Weighted clusters for the spin-1/2 Heisenberg model on a modulated triangular lattice, J = (0.2, 0.5, 1)

Spins 1/2 sit on an infinite triangular lattice with a periodic pattern of couplings. Its 2D cell has two sites (A1, A2), and A2(0,1) is A2 shifted by (0,1) cells. Each cell's six bonds form three symmetry classes:
class 1, J₁ = 0.2: A1–A2, A1–A2(0,1) (making chains)
class 2, J₂ = 0.5: A1–A1(1,0), A2–A2(1,0) (making chains)
class 3, J₃ = 1: A1–A2(−1,0), A1–A2(−1,1) (making chains)
H = Σ J Sᵢ·Sⱼ counts each bond once, with ħ = 1. Bound the ground-state energy per site, e.

Bounds are rounded outwards (lower ones down, upper ones up). Unless stated otherwise, gaps and percentages come from the printed numbers.

Let c₁, c₂, c₃ be the means of ⟨S·S⟩ over each class. Then e = 0.2 c₁ + 0.5 c₂ + c₃. Adding angular momenta shows 2c₃ ≥ −1 on a two-arm star (A1, A2(−1,0), A2(−1,1)), c₂ + 2c₃ ≥ −5/4 on a three-arm star (A1, A1(1,0), A2(−1,0), A2(−1,1)) and c₁ + c₂ + c₃ ≥ −3/4 on a triangle (A1, A2, A2(−1,0)). Multiplying by 0.1, 0.3 and 0.2 and summing gives e ≥ −0.6250.

Any state bounds e from above. These repeat a unit along the given cell vectors, perhaps with commuting or disjoint gates on top, so that interval arithmetic can evaluate them on the infinite lattice.
optimized unit | repeated by | e ≤
four unentangled spins | (2,0) (0,1) | −0.325 + 10⁻⁶
four spins with 12 commuting gates exp(−iθSᶻSᶻ), one a bond, in local axes | (2,0) (0,1) | −0.4594
one 12-site cluster | (2,1) (2,−2) | −0.4531
one 12-site cluster joined by three 4-site gates | (2,1) (2,−2) | −0.4800

For Anderson's cluster bound, spread one cell's total couplings, 0.4 for c₁, 1 for c₂ and 2 for c₃, over the matching terms in a cluster, to make an operator W. Averaged over its symmetry copies, ⟨W⟩ = 2e in the ground state, so e ≥ λ/2 for its lowest eigenvalue λ. The weights can be tuned, and other terms added with weights that cancel over equivalent places, since neither changes that average. These are six of 47 clusters tried with tuned weights, each the best trade-off of bound and simplicity in its size range, except IV, picked as a weaker contrast:
I, A1 with four of its six neighbours: A1, A1(−1,0), A1(1,0), A2(−1,0), A2(−1,1)
II, a class-1 bond with six of its eight neighbours: A1, A2, A1(1,0), A2(−1,0), A1(−1,0), A2(1,0), A1(1,−1), A2(−1,1)
III, A1 with its six neighbours and four further sites: A1, A1(−1,0), A1(1,0), A2(−1,0), A2(−1,1), A2, A2(0,1), A2(−2,0), A2(−2,1), A1(0,1), A1(0,−1)
IV, a class-3 bond with its eight neighbours and two further sites: A1, A2(−1,0), A2, A1(−1,0), A1(1,0), A2(−2,0), A1(0,−1), A2(−1,1), A2(0,1), A1(−1,−1), A2(1,0), A1(−2,0)
V, A1 with its six neighbours and six further sites: A1, A1(−1,0), A1(1,0), A2(−1,0), A2(−1,1), A2, A2(0,1), A2(−2,0), A2(−2,1), A1(0,1), A1(0,−1), A1(−1,1), A1(−1,−1)
VI, A1 with its six neighbours and seven further sites: A1, A1(−1,0), A1(1,0), A1(−2,0), A2(−1,0), A2(−1,1), A2, A2(0,1), A2(−2,0), A2(−2,1), A1(0,1), A1(0,−1), A1(−1,1), A1(−1,−1)

The table has certified lower bounds on e, with the number of free weights in brackets. The gap is from a row's best bound to the best trial state's energy, relative to that energy's magnitude, 0.4800.
cluster | sites | bonds by class | equal weights | tuned weights | added pair terms | added four-site terms | gap | seconds
I | 5 | 2+2+2 | −0.5668 | −0.5421 (1) | none free | none free | 13% | <0.1
II | 8 | 5+4+4 | −0.5390 | −0.5373 (4) | −0.5354 (5) | −0.5349 (11) | 11% | 0.1
III | 11 | 6+6+8 | −0.5386 | −0.5131 (8) | −0.5090 (17) | −0.5081 (147) | 5.9% | 12
IV | 12 | 8+8+7 | −0.5944 | −0.5318 (9) | −0.5263 (20) | not run | 9.6% | 0.5
V | 13 | 8+8+10 | −0.5538 | −0.5112 (11) | −0.5086 (27) | not run | 6.0% | 2
VI | 14 | 10+9+10 | −0.5504 | −0.5098 (13) | −0.5058 (33) | not run | 5.4% | 5
On VI, tuned weights close 58% of the gap from −0.5504 and added pair terms 5.7%. The 11 sites of III beat the 12 of IV by 0.0182.

Number the sites of VI from 1 to 14. Each row's terms share its weight evenly.
for | terms | equal weight | mean in a ground state of that W | tuned weight
c₁ | 1–7, 1–8 | 0.08 | 0.158 | −0.065
c₁ | 2–5, 2–6 | 0.08 | 0.161 | 0.098
c₁ | 4–9, 4–10 | 0.08 | 0.122 | 0.069
c₁ | 5–14, 6–13 | 0.08 | 0.195 | 0.122
c₁ | 7–12, 8–11 | 0.08 | 0.130 | 0.176
c₂ | 1–2 | 1/9 | −0.301 | 0.234
c₂ | 1–3 | 1/9 | −0.172 | 0.114
c₂ | 2–4 | 1/9 | −0.316 | 0.086
c₂ | 5–7, 6–8 | 2/9 | −0.198 | 0.264
c₂ | 5–9, 6–10 | 2/9 | −0.230 | 0.303
c₂ | 11–13, 12–14 | 2/9 | −0.370 | −0.001
c₃ | 1–5, 1–6 | 0.4 | −0.365 | 1.03
c₃ | 2–9, 2–10 | 0.4 | −0.336 | 0.359
c₃ | 3–7, 3–8 | 0.4 | −0.484 | 0.047
c₃ | 5–12, 6–11 | 0.4 | −0.506 | 0.456
c₃ | 9–14, 10–13 | 0.4 | −0.552 | 0.108
Equal weights let c₃ be −0.552 on 9–14 but −0.336 on the equivalent 2–9. Tuning gives these two terms the weights 0.054 and 0.18, and both means become −0.427 in a mixture of the tuned W's lowest states. For total Sᶻ = 0, 1, 2, 3, 4, W's lowest levels are −1.0197, −1.0197, −1.0197, −1.0042, −0.9346, and no other sector goes below the least of them. With these rounded weights, interval Cholesky factorization proves W ≥ −1.0198, so e ≥ −0.5099. The table's −0.5098 comes from a separate certificate, with the weights tuned to seven decimals.

That optimum still tells apart operators that the lattice makes equivalent. Added terms equalize the sets (a), (b) and (c) in turn, each the best of up to four tried, using eleven of the 20 further free weights.
set | added terms | mean just before its turn | weight
(a) | S·S on 1–13, 1–14 | −0.160 | 0.043
(a) | S·S on 2–11, 2–12 | −0.179 | −0.083
(a) | S·S on 3–11, 3–12 | −0.214 | −0.066
(a) | S·S on 4–13, 4–14 | −0.260 | −0.028
(a) | S·S on 5–8, 6–7 | −0.157 | 0.079
(a) | S·S on 5–10, 6–9 | −0.154 | 0.055
(b) | S·S on 1–11, 1–12 | 0.199 | −0.098
(b) | S·S on 2–13, 2–14 | 0.204 | −0.086
(b) | S·S on 5–6 | 0.200 | 0.066
(b) | S·S on 7–8 | 0.242 | 0.012
(b) | S·S on 9–10 | 0.213 | 0.106
(c) | S·S on 1–4 | 0.139 | −0.054
(c) | S·S on 2–3 | 0.155 | 0.028
(c) | S·S on 7–9, 8–10 | 0.161 | 0.026
The 16 earlier weights are now 0.121, 0.059, −0.001, 0.088, 0.133, 0.217, 0.187, 0.037, 0.29, 0.282, −0.013, 1.189, 0.244, 0.024, 0.486, 0.057. With this rounding, W ≥ −1.0136, so e ≥ −0.5068, a gain of 0.0031. With unrounded weights, the three steps bring 68%, 23% and 9% of the gain. The table's −0.5058 comes from a separate certificate, with all 33 free weights tuned to seven decimals.

The best lower bound is the table's entry for VI with added pair terms, whose certificate isn't printed. So −0.5058 ≤ e ≤ −0.4800, which is 0.1550 to 0.1808 below the unentangled state's −0.325. Diagonalizing 20 sites with periods (4,−1) (2,2) gives an uncertified −0.4987.
uncertified mean | optimum of cluster VI | best trial state | difference × coefficient in e
c₁ | 0.1668 | 0.1619 | −0.0010
c₂ | −0.2273 | −0.2187 | 0.0043
c₃ | −0.4255 | −0.4031 | 0.0224
The last column adds up to 0.0257, which differs from cluster VI's gap of 0.0258 owing to rounding.

Retuning cluster V, without added terms, at other values of J₂ gives these bounds, beside its uncertified means:
J₂ | e ≥ | c₁ | c₂ | c₃
−0.1 | −0.4987 | −0.19 | 0.16 | −0.44
0.1 | −0.4732 | −0.11 | 0.08 | −0.46
0.3 | −0.4750 | 0.05 | −0.09 | −0.46
0.7 | −0.5685 | 0.21 | −0.32 | −0.39
0.9 | −0.6376 | 0.22 | −0.37 | −0.35
1.3 | −0.7948 | 0.22 | −0.41 | −0.30
Used as a trial state at another J₂, the original ground state has energy e + (c₂)(J₂ − 0.5), which can't be below that row's bound. Since e ≤ −0.4800, J₂ = 1.3 gives c₂ ≥ (−0.7948 + 0.4800)/0.8 ≥ −0.394 and J₂ = 0.3 gives c₂ ≤ (−0.4750 + 0.4800)/(−0.2) ≤ −0.025.